A sum of squares for a Heisenberg magnet on a graph of seven sites and 14 bonds

Site i has spin sᵢ and spin vector Sᵢ (ħ = 1). Enclose the lowest eigenvalue E₀ of
  H = S₁·S₂ + 2S₁·S₃ + 2S₁·S₄ + S₂·S₃ + S₂·S₄ + S₂·S₅ + 4S₃·S₅ + 2S₃·S₆ + S₃·S₇ + 4S₄·S₅ + 2S₄·S₆ + S₄·S₇ + S₅·S₇ + S₆·S₇, with all spins 1/2

Bounds are rounded outwards (lower ones down, upper ones up). Percentages come from the rounded numbers as printed.

The aim is to write the energy as a constant plus squares A†A, whose means cannot be negative. Write [i j] for 4Sᵢ·Sⱼ. For spins ½, [i j]² = 3 − 2[i j] and [i j][j k] + [j k][i j] = 2[i k]. H is unchanged by the site permutations (3 4) and (1 6)(2 7). Average the ground state over the group that these generate, and write ≃ between operators that then have equal means. Let K = 4H ≃ 2[1 2] + 8[1 3] + 4[2 3] + 2[2 5] + 8[3 5], and take
  A₁ = [1 2] − 5[3 4] − 2[3 5] − 2[4 5]
    A₁² = 102 − 2[1 2] − 10[1 2][3 4] − 4[1 2][3 5] − 4[1 2][4 5] − 42[3 4] + 12[4 5] + 12[3 5] ≃ 102 − 2[1 2] − 10[1 2][3 4] − 8[1 2][3 5] − 42[3 4] + 24[3 5]
  A₂ = 7 + [2 5] + [3 5] + 2[4 5] − [5 6]
    A₂² = 70 + 12[2 5] + 12[3 5] + 20[4 5] − 16[5 6] + 2[2 3] + 4[2 4] − 2[2 6] + 4[3 4] − 2[3 6] − 4[4 6] ≃ 70 + 12[2 5] + 32[3 5] − 16[1 5] + 6[2 3] − 2[1 7] + 4[3 4] − 6[1 3]
  A₃ = 16 + [1 2] + 5[1 4] + 3[2 4] + 5[3 4] + 4[4 5] + 4[4 6]
    A₃² = 532 + 60[1 2] + 116[1 4] + 88[2 4] + 110[3 4] + 96[4 5] + 96[4 6] + 10[1 2][3 4] + 8[1 2][4 5] + 8[1 2][4 6] + 50[1 3] + 40[1 5] + 40[1 6] + 30[2 3] + 24[2 5] + 24[2 6] + 40[3 5] + 40[3 6] + 32[5 6] ≃ 532 + 60[1 2] + 302[1 3] + 118[2 3] + 110[3 4] + 136[3 5] + 10[1 2][3 4] + 8[1 2][3 5] + 8[1 2][3 6] + 72[1 5] + 40[1 6] + 24[2 5] + 24[1 7]
  A₄ = [1 2] − 3[1 6] − [2 6] − [3 6] − [4 6]
    A₄² = 39 + 4[1 2] − 8[2 6] − 20[1 6] − 2[1 2][3 6] − 2[1 2][4 6] + 6[1 3] + 6[1 4] + 2[2 3] + 2[2 4] − 2[3 6] + 2[3 4] − 2[4 6] ≃ 39 + 4[1 2] − 8[1 7] − 20[1 6] − 4[1 2][3 6] + 8[1 3] + 4[2 3] + 2[3 4]
Let W = A₁² + 4A₂² + A₃² + 2A₄², and compare it with the energy term by term:
operator | coefficient in W | in 36K
[1 2] | −2 + 60 + 2·4 = 66 | 72
[1 3] | 4·(−6) + 302 + 2·8 = 294 | 288
[2 3] | 4·6 + 118 + 2·4 = 150 | 144
[2 5] | 4·12 + 24 = 72 | 72
[3 5] | 24 + 4·32 + 136 = 288 | 288
[1 2][3 4] | −10 + 10 = 0 | 0
[1 2][3 5] | −8 + 8 = 0 | 0
[3 4] | −42 + 4·4 + 110 + 2·2 = 88 | 0
[1 5] | 4·(−16) + 72 = 8 | 0
[1 7] | 4·(−2) + 24 + 2·(−8) = 0 | 0
[1 2][3 6] | 8 + 2·(−4) = 0 | 0
[1 6] | 40 + 2·(−20) = 0 | 0
1 | 102 + 4·70 + 532 + 2·39 = 992 | 0
So 36K ≃ W − 992 + 6[1 2] − 6[1 3] − 6[2 3] − 88[3 4] − 8[1 5]. As ⟨W⟩ ≥ 0 and each bracket is −3 or 1, 4E₀ ≥ (−992 − 18 − 6 − 6 − 88 − 8)/36 = −559/18 ≥ −31.0556.

For an upper bound, take a + 2b + c + d, where a = (1,2)(3,5)(4,6), b = (1,2)(3,6)(4,5), c = (1,3)(2,5)(4,6), d = (1,4)(2,6)(3,5) are products of singlets (↑↓ − ↓↑)/√2, with the free spin up. Between two of them, Sᵢ·Sⱼ is −3/4 or 3/4 times the overlap if their bonds link i to j in an odd or even number of steps, and otherwise 0. So
  ⟨a|H|a⟩ = (3/4)(−1 − 4 − 2) = −21/4
  ⟨a|b⟩ = 1/2, ⟨a|H|b⟩ = (3/8)(−1 − 4 − 2 − 4 − 2) = −39/8
  ⟨a|c⟩ = 1/2, ⟨a|H|c⟩ = (3/8)(−1 − 2 + 1 − 1 − 4 − 2) = −27/8
  ⟨a|d⟩ = 1/2, ⟨a|H|d⟩ = (3/8)(−1 − 2 + 1 − 4 − 2) = −3
  ⟨b|H|b⟩ = (3/4)(−1 − 2 − 4) = −21/4
  ⟨b|c⟩ = 1/4, ⟨b|H|c⟩ = (3/16)(−1 − 2 − 2 + 1 + 1 − 1 − 4 − 2 − 4 − 2) = −3
  ⟨b|d⟩ = 1/4, ⟨b|H|d⟩ = (3/16)(−1 − 2 − 2 + 1 + 1 − 1 − 4 − 2 − 4 − 2) = −3
  ⟨c|H|c⟩ = (3/4)(−2 − 1 − 2) = −15/4
  ⟨c|d⟩ = 1/4, ⟨c|H|d⟩ = (3/16)(−1 − 2 − 2 + 1 + 1 − 1 − 4 − 2 − 4 − 2) = −3
  ⟨d|H|d⟩ = (3/4)(−2 − 4) = −9/2
and ⟨H⟩ = [−21/4 + 4·(−39/8) + 2·(−27/8) + 2·(−3) + 4·(−21/4) + 4·(−3) + 4·(−3) − 15/4 + 2·(−3) − 9/2]/[1 + 4·(1/2) + 2·(1/2) + 2·(1/2) + 4 + 4·(1/4) + 4·(1/4) + 1 + 2·(1/4) + 1] = −43/6 ≤ −7.1666.

Hence −7.7639 ≤ E₀ ≤ −7.1666, a gap of 8.3% of the trial energy's depth below the spectrum's mean (at 0). Numerically (uncertified) E₀ ≈ −7.2790, so the lower bound has 81% of the slack.